Inner projections for two particles in a three-dimensional trap, with softened dipolar repulsion

Two particles in ℝ³ have H = ½(p₁² + p₂² + r₁² + r₂²) + V in oscillator units, with V = 5/(1 + r³) at distance r. E is the lowest level with relative angular momentum 2 (as for bosons) and an unexcited centre of mass.

Bounds are rounded outwards (lower ones down, upper ones up). Gaps come from the printed numbers.

Write the state as f(r) times the free r² exp(−r²/4). On f, H = 5 + K + V, and means ⟨…⟩ have the weight r⁶ exp(−r²/2). Here Krᵏ = k rᵏ − k(k + 5) rᵏ⁻², so Kr² = −14 + 2r² and Kr³ = −24r + 3r³. Its levels are 0, 2, 4, … ⟨Krᵏ⟩ = 0 and ⟨r⟩ = μ = (16/5)√(2/π) ≈ 2.553231 give ⟨r²⟩ = 7, ⟨r³⟩ = 8μ, ⟨r⁴⟩ = 63, ⟨r⁵⟩ = 80μ, ⟨r⁶⟩ = 693, ⟨r⁷⟩ = 960μ, ⟨r⁸⟩ = 9009 and ⟨r⁹⟩ = 13440μ.

Schwarz's inequality gives V ≥ |g⟩⟨g|/⟨g²/V⟩ for any g. Choosing g = (K − ε)f makes this weaker repulsion solvable: it lifts as many of K's levels above ε as the quadratic form G = ⟨fg⟩ + ⟨g²/V⟩ has negative directions. Try f = 1, with Kf = 0 and 1/V = (1 + r³)/5:
⟨(1 + r³)f²⟩ = ⟨1 + r³⟩ = 1 + 8μ.
So G ≈ 4.2852ε² − ε, negative from 0 to 0.233. Hence E − 5 ≥ 0.233.

At ε = 0.359, one level must be lifted:
f = 1 + 0.089r² − 0.011r³
g = −1.605 + 0.264r + 0.146049r² − 0.029051r³
⟨fg⟩ ≈ ⟨−1.605 + 0.264r + 0.003204r² + 0.0121r³ + 0.010094361r⁴ − 0.004192078r⁵ + 0.000319561r⁶⟩ ≈ −0.66023
⟨g²/V⟩ ≈ ⟨0.515205 − 0.169488r − 0.079824258r² + 0.54927852r³ − 0.16828972r⁴ − 0.081521406r⁵ + 0.034242309r⁶ + 0.0011982765r⁷ − 0.0016971478r⁸ + 0.00016879212r⁹⟩ ≈ 0.65907.
G ≈ −0.00116 < 0, so E − 5 ≥ 0.359. Bazley's projection on 1, 2, 4, 8 and 16 of K's eigenfunctions gives 0.233, 0.319, 0.364, 0.37436 and 0.3751795.

Building f from the first n of 1, r², r³, …, with Rayleigh–Ritz in the same, encloses E − 5. Gaps are relative to V's shift of this level, about 0.375.
n | lower | upper | gap | time
2 | 0.319 | 0.383 | 17% | 9 ms
3 | 0.359 | 0.377 | 4.8% | 9 ms
4 | 0.3716 | 0.3754 | 1.0% | 10 ms
6 | 0.375118 | 0.375188 | 0.019% | 20 ms
8 | 0.375168 | 0.375187 | 0.0051% | 30 ms
12 | 0.37518576 | 0.37518605 | 7.7×10⁻⁵% | 70 ms
16 | 0.375185997 | 0.375186046 | 1.3×10⁻⁵% | 0.12 s
So 5.375185997 ≤ E ≤ 5.375186046.